A waveguide of width 4 with three bulges

x | 0 | 1 | 4 | 5 | 8 | 10 | 16 | 17
ceiling | 4 | 5 | 3 | 5 | 4 | 5 | 5 | 4
floor | 0 | 0 | 0 | 0 | 0 | 0 | 0 | 0

Two hard walls run straight between these heights, and level beyond them. Bound the eigenvalues λₙ of −∇² below the continuum.

Bounds are rounded outwards (lower ones down, upper ones up), and all levels with the potential V are rounded down. Gaps and percentages come from the printed numbers.

The continuum's edge is π²/16 = 0.6168503. A cross-section of width w costs at least V = π²/w², so the lowest level of −f″ + Vf is a lower bound. Trial states f(x) times the local transverse ground state instead see W = V + (π²(a² + ab + b²)/3 + (a − b)²/4)/w², where a and b are the floor's and ceiling's slopes. So every level of −f″ + Wf is an upper bound (Born–Huang).

x | w | a, b | Ww²
0 to 1 | 4 to 5 | 0, 1 | 4π²/3 + 1/4 = 13.41
1 to 4 | 5 to 3 | 0, −2/3 | 31π²/27 + 1/9 = 11.44
4 to 5 | 3 to 5 | 0, 2 | 7π²/3 + 1 = 24.03
5 to 8 | 5 to 4 | 0, −1/3 | 28π²/27 + 1/36 = 10.26
8 to 10 | 4 to 5 | 0, 1/2 | 13π²/12 + 1/16 = 10.75
10 to 16 | 5 | 0, 0 | π² = 9.870
16 to 17 | 5 to 4 | 0, −1 | 4π²/3 + 1/4 = 13.41

At the energy edge − κ², the solution that decays on the left starts with f′/f = κ. By Sturm, a level lies lower exactly if f has a node or ends with f′/f < −κ. In unit steps, integrate with each step's least V at κ = 0.42, and with its largest W at κ = 0.35. The integration carries unrounded values.

to x | w there | least V | f′/f | largest W | f′/f
1 | 5 | 0.395 | 0.262 | 0.838 | 0.501
2 | 13/3 | 0.395 | 0.170 | 0.609 | 0.413
3 | 11/3 | 0.526 | 0.217 | 0.851 | 0.535
4 | 3 | 0.734 | 0.405 | 1.271 | 0.810
5 | 5 | 0.395 | 0.254 | 2.670 | 1.431
6 | 14/3 | 0.395 | 0.165 | 0.471 | 0.576
7 | 13/3 | 0.453 | 0.153 | 0.547 | 0.401
8 | 4 | 0.526 | 0.205 | 0.641 | 0.391
9 | 9/2 | 0.487 | 0.209 | 0.672 | 0.408
10 | 5 | 0.395 | 0.134 | 0.531 | 0.317
11 | 5 | 0.395 | 0.077 | 0.395 | 0.161
12 | 5 | 0.395 | 0.029 | 0.395 | 0.050
13 | 5 | 0.395 | −0.017 | 0.395 | −0.051
14 | 5 | 0.395 | −0.065 | 0.395 | −0.162
15 | 5 | 0.395 | −0.119 | 0.395 | −0.319
16 | 5 | 0.395 | −0.188 | 0.395 | −0.629
17 | 4 | 0.395 | −0.290 | 0.838 | −0.736

The first ends above −0.42 with no node, so no level is below 0.4404. The second ends below −0.35, so λ₁ ≤ 0.4944. These and finer steps give these levels, where with V only the first is a bound:

step | levels with V | with W
1 | 0.4451, 0.5293, 0.5985 | 0.4889
1/4 | 0.4566, 0.5737, 0.61527 | 0.4777
1/32 | 0.4597, 0.5862 | 0.4748

Cutting off a lead 1.5 widths down with a Robin wall of coefficient κ leaves a tail that costs at least its threshold minus κ². So λₙ is at least the smaller of that and the cut region's n-th level, which finite elements bound by Lehmann–Goerisch. The same functions, with tails that decay at the rate κ, give upper bounds. Binding is the edge minus the upper bound.

n | κ | lower | upper | binding/edge | gap/binding
1 | 0.3842 | 0.469144 | 0.469148 | 23.9% | 0.0027%
2 | 0.0459 | 0.614652 | 0.614734 | 0.34% | 3.9%

Neumann cuts at x = 0 and 17 leave level 3 at or above 0.6625, so exactly two levels lie below the edge. Of the binding energy of λ₁, in steps of 1/32, V gives 106%, and W gives 96%.